Two electrons in a double well, in one dimension

Two electrons (ħ = m = 1) move in the continuum on the whole line, in the potential v(x) = −2.5/cosh²(x + 1) − 3/cosh²(x − 1). They have the softened Coulomb repulsion w(r) = 2/√(r² + 0.25). E is the lowest singlet, and E′ the lowest triplet.

Bounds, including those on v, orbital energies and Onsager's cost, are rounded outwards (lower ones down, upper ones up). Gaps come from the printed numbers.

Cutting the line at ±7 with Neumann conditions can only lower E, and v ≥ −0.001 outside. With one or two electrons out there, their repulsion dropped and the rest bounded as below, the energy is at least −2.436 − 0.001 = −2.437 or −2 × 0.001 = −0.002. So a lower bound for |x| < 7 holds on the whole line, up to −2.437.

Inside the cuts, orbitals 1 to 5 have energies of at least −2.436, −1.744, −0.682, −0.080, 0.039. Dropping w gives E ≥ −2 × 2.436 = −4.872.

Onsager: w is positive definite, so the two electrons with countercharges 0.7 and 0.8 at −1 and 1 have energy ≥ 0, self-terms included. In place of their repulsion, v gains 0.7w(|x + 1|) + 0.8w(|x − 1|), at a cost of ½(2 + 0.7² + 0.8²)w(0) + 0.56w(2) ≤ 6.804. The new levels inside the cuts give E ≥ 2 × 0.586 − 6.804 = −5.632, worse than dropping w.

A preliminary trial state gives E ≤ −3.17. Bazley's inequality w ≥ P[P(w + c)⁻¹P]⁻¹P − c holds for any projection P and shift c > 0. If P keeps the orbital products with energy under the cutoff −3.17 + c, all others stay at or above −3.17, and a finite matrix gives the bound. For the orbitals (1,1) alone, ⟨w⟩ ≈ 2.309 would become 1/0.5331 − 0.05 ≈ 1.826 at c = 0.05. The cutoff −3.12 keeps (1,1), (1,2) and (2,2), where 1/(w + 0.05) ≈ [[0.533, −0.090, −0.190], [−0.090, 0.529, 0.126], [−0.190, 0.126, 0.728]]. From unrounded entries and orbital energies, H becomes [[−2.826, 0.236, 0.506], [0.236, −2.230, −0.284], [0.506, −0.284, −1.981]], which gives −3.183. The best trial state's main configurations in the first eight orbitals have these uncertified weights.
orbitals | energy | in that matrix's lowest state | in the best trial state (hard-wall orbitals)
(1,1) | −2 × 2.436 = −4.872 | 0.7000 | 0.6198
(2,2) | −2 × 1.744 = −3.488 | 0.1868 | 0.1758
(1,2) | −2.436 − 1.744 = −4.180 | 0.1132 | 0.1083
(1,3) | −2.436 − 0.682 = −3.118 | left out | 0.0939
(2,3) | −1.744 − 0.682 = −2.426 | left out | 0.0013
(1,5) | −2.436 + 0.039 = −2.397 | left out | 0.0003
(3,3) | −2 × 0.682 = −1.364 | left out | 0.0003
all others | – | under 0.0005 | 0.0003

Rayleigh–Ritz with walls at ±7 gives upper bounds, and gaps are relative to w's effect, 1.70.
c | cutoff | Neumann states | lower | upper | gap | time
0.05 | −3.12 | 3 | −3.19 | −2.95 | 14% | 70 ms
1 | −2.17 | 8 | −3.1773 | −3.1730 | 0.25% | 90 ms
3 | −0.17 | 25 | −3.1760 | −3.1747 | 0.076% | 70 ms
10 | 6.83 | 147 | −3.17557 | −3.17544 | 0.0076% | 0.12 s
30 | 26.83 | 472 | −3.1755287 | −3.1755225 | 0.00036% | 0.52 s
At the fixed cutoff 6.83, c = 0.5 gives −3.176003, c = 5 gives −3.175643, c = 10 gives −3.175562 and c = 11 gives only the omitted states' 6.83 − 11 = −4.17. Altogether −3.1755287 ≤ E ≤ −3.1755225.

The same method encloses the other state.
state | bound without w (inside the cuts) | main orbitals and weight | lower | upper | minus E
lowest triplet | −4.180 | (1,2), 95% | −3.0756371 | −3.0756311 | [0.0998854, 0.0998976]

Other repulsions give:
w | E | E′ − E
0.2/√(r² + 0.25) | [−4.64696, −4.64695] | [0.58797, 0.58799]
0.5/√(r² + 0.25) | [−4.33323, −4.33321] | [0.44985, 0.44988]
1/√(r² + 0.25) | [−3.87763, −3.87761] | [0.27580, 0.27583]
3/√(r² + 0.25) | [−2.62927, −2.62926] | [0.03844, 0.03847]